An electron and a repulsive charge in a spherical cavity with a harmonic potential and a Robin wall: Temple and Lehmann bounds

In effective atomic units, H = −½∇² + 1/r + 0.005r² acts in the 3D continuum region r < 5, with ∂ψ/∂r = −0.25ψ at r = 5. Enclose E, the lowest level with ℓ = 0. Levels are counted within that sector.

Bounds, including intermediate ones, are rounded outwards (lower ones down, upper ones up). Gaps and percentages come from the printed numbers.

If E < ρ ≤ E₂, the second level, then (H − E)(H − ρ) ≥ 0. That gives Temple's E ≥ ⟨H⟩ − variance/(ρ − ⟨H⟩) whenever ⟨H⟩ < ρ. Since 1/r + 0.005r² ≥ 0.322, and the second level without it is at least 0.454, E₂ ≥ 0.7760. Rounding down, take ρ = 0.77.

Put r = 5x and write the radial function as f(x). On 0 < x < 1,
  Hf = [−4x f″ − 8f′ + (40 + 25x³)f]/(200x).
The measure is x² dx, and f needs f′(1) = −(5/4)f(1). The first three basis functions are
  f₁ = 9 − 5x,  Hf₁ = 2/x − 1 + (9/8)x² − (5/8)x³
  f₂ = 13x − 9x²,  Hf₂ = −(13/25)/x + 92/25 − (9/5)x + (13/8)x³ − (9/8)x⁴
  f₃ = 17x² − 13x³,  Hf₃ = −51/25 + (163/25)x − (13/5)x² + (17/8)x⁴ − (13/8)x⁵
i, j | ⟨fᵢ, fⱼ⟩ | ⟨fᵢ, Hfⱼ⟩ | ⟨Hfᵢ, Hfⱼ⟩
1, 1 | 19/2 | 3791/840 | 222977/80640
1, 2 | 151/20 | 21841/6720 | 5323051/4032000
2, 2 | 223/35 | 231779/84000 | 33590537/27720000
1, 3 | 653/105 | 25657/10080 | 580101/616000
2, 3 | 131/24 | 1192931/504000 | 12735561/12320000
3, 3 | 1213/252 | 187874/86625 | ≈1.03034950

Alone, f₁ has ⟨H⟩ = 3791/7980 ≈ 0.475 and variance 0.06538. Subtracting 0.06538/0.295 ≈ 0.222 gives E ≥ 0.253.
The 2×2 secular equation ε² − 1.67062ε + 0.535837 ≈ 0 has roots 0.43294 and 1.2377 (rounded up), so E ≤ 0.43294. Lehmann's vector, which maximizes the Temple bound, is near
  f = f₁ + 5f₂ = 9 + 60x − 45x²,
  Hf = −(3/5)/x + 87/5 − 9x + (9/8)x² + (15/2)x³ − (45/8)x⁴,
with ⟨H⟩ = 9893/22800 ≈ 0.43390 and variance 0.001103. Subtracting 0.001103/0.3361 ≈ 0.00328 gives E ≥ 0.43062.
The 3×3 secular equation ε³ − 3.98136ε² + 4.09173ε − 1.10632 ≈ 0 has roots 0.43291, 1.0047 and 2.5439 (rounded up), so E ≤ 0.43291. Lehmann's vector is near
  f = f₁ + 5f₂ + f₃ = 9 + 60x − 28x² − 13x³,
  Hf = −(3/5)/x + 384/25 − (62/25)x − (59/40)x² + (15/2)x³ − (7/2)x⁴ − (13/8)x⁵,
with ⟨H⟩ ≈ 0.43314 and variance 6.473e-4. Subtracting 6.473e-4/0.3369 ≈ 0.00192 gives E ≥ 0.43122.

More polynomials close the gap, which is given relative to Δ = E₂ − E ≈ 0.567:
functions | Ritz upper | Temple with Ritz's vector | Lehmann lower | gap/Δ | seconds
1 | 0.48 | 0.25 | 0.25 | 0.41 | 0.001
2 | 0.4330 | 0.4283 | 0.4309 | 0.0037 | 0.002
3 | 0.4330 | 0.4298 | 0.4313 | 0.0030 | 0.004
4 | 0.432705 | 0.432654 | 0.432683 | 3.9e-5 | 0.006
6 | 0.432703483 | 0.432703357 | 0.432703434 | 8.6e-8 | 0.008

The lower bound that each floor gives, with three functions (the last is min Hψ/ψ for a polynomial with one node):
floor | ρ | Lehmann
potential's minimum | 0.776 | 0.43134
local energy | 0.999 | 0.43200
At ρ = 0.77, raising the lower bound from 0.4313 to 0.432703434 closes 83% of the 3-function gap.

Local-energy bounds on the lowest level at four values of ℓ:
ℓ | lower | upper
0 | 0.43270 | 0.43271
1 | 0.51427 | 0.51428
2 | 0.65591 | 0.65592
3 | 0.84834 | 0.84835
So E lies below every level of ℓ = 1, 2 and 3.